Ranking 3 shapes of H₅⁴⁺

Shape I: Sites 1–5 are fixed at (0,0,0), (1,0,1), (1,2,1), (2,1,1) and (3,2,1), in units of 3.5/√2.
Shape II: Sites 1–5 are fixed at (0,1,1), (1,0,0), (2,1,1), (3,0,2) and (3,2,2), in units of 3.5/√3.
Shape III: Sites 1–5 are fixed at (0,0,0), (0,2,2), (1,1,1), (2,0,2) and (2,2,0), in units of 3.5/√3.
Each site holds a proton. An electron in ℝ³ has H = −½Δ − Σ Zᵢ/rᵢ in atomic units, Zᵢ being the 5 charges and rᵢ its distances to them. How do I, II and III rank by the ground energy E, and by E + U with the nuclear repulsion U?

Bounds are rounded outwards (lower ones down, upper ones up). Differences and the percentage come from the printed bounds.

First, each one's point group, its repulsion, and the upper bound from an atomic orbital exp(−Zᵢrᵢ) on the best site:
I (C₁): U = 4/3.5 + 2/√24.5 + 2/√36.75 + 1/7 + 1/√85.75 is in [2.127679, 2.127680]. Site 4 feels the potential 3/3.5 + 1/6.06 ≈ 1.02, and gives E ≤ −1.51.
II (C₁): U = 4/3.5 + 2/√(49/3) + 1/√(98/3) + 2/√(134.75/3) + 1/7 is in [2.253968, 2.253969]. Site 3 feels the potential 3/3.5 + 1/4.04 ≈ 1.10, and gives E ≤ −1.60.
III (Td): U = 4/3.5 + 6/√(98/3) is in [2.192638, 2.192639]. Site 3 feels the potential 4/3.5 ≈ 1.14, and gives E ≤ −1.63.

By Lieb's monotonicity theorem, E can't fall if none of the 10 distances shrinks. No matching of equal nuclei does that for any two of I, II and III.

Write E = −k²/2. Relative to −½Δ + k²/2, each k/rᵢ has the eigenvalue 1/n on the nth shell of Sturmians (hydrogen orbitals with exponent k) about its site. Raising these to 1/(N+1) past shell N can only strengthen the attraction, and dropping them only weaken it, so finite matrices enclose E (Birman–Schwinger). The table has these enclosures, and how many of the 3 pairs they order.
N | I | II | III | by E | by E+U | time
2 | [−2.74, −0.86] | [−2.74, −0.89] | [−2.74, −0.88] | 0 | 0 | 90 ms
4 | [−1.76, −1.28] | [−1.78, −1.36] | [−1.78, −1.39] | 0 | 0 | 0.1 s
6 | [−1.62, −1.48] | [−1.666, −1.586] | [−1.683, −1.616] | 0 | 1 | 0.4 s
9 | [−1.579, −1.546] | [−1.643, −1.618] | [−1.661, −1.638] | 2 | 2 | 3.4 s

N = 9 leaves open II/III in E, and I/III in E + U. The ground state is invariant under its point group, and the same shells give a floor ρ under the second invariant level. So an invariant Gaussian trial function with variance σ² has Temple's E ≥ ⟨H⟩ − σ²/(ρ − ⟨H⟩).
I: 565 functions (21 s) give E ≤ ⟨H⟩ ≤ −1.566111 and σ² ≤ 2.52×10⁻⁵; with ρ = −1.43, E(I) ≥ −1.566111 − 2.52×10⁻⁵/0.136111 ≥ −1.56630.
II: 565 functions (26 s) give E ≤ ⟨H⟩ ≤ −1.632867 and σ² ≤ 2.46×10⁻⁵; with ρ = −1.46, E(II) ≥ −1.632867 − 2.46×10⁻⁵/0.172867 ≥ −1.63301.
III: 89 functions (5.1 s) give E ≤ ⟨H⟩ ≤ −1.6518584 and σ² ≤ 3.68×10⁻⁵; with ρ = −1.28, E(III) ≥ −1.6518584 − 3.68×10⁻⁵/0.3718584 ≥ −1.651958.

With the best bounds above, the differences in E are II − III in [0.01884, 0.01910] and I − II in [0.06656, 0.06690]. So III < II < I. The widest enclosure is 0.22% of the least difference between III and I, 0.0855584. Despite a smaller U, III binds the electron better than II. The differences in E + U are I − III in [0.02059, 0.02089] and II − I in [0.05938, 0.05973]. So III < I < II. III beats I although its nuclei repel more.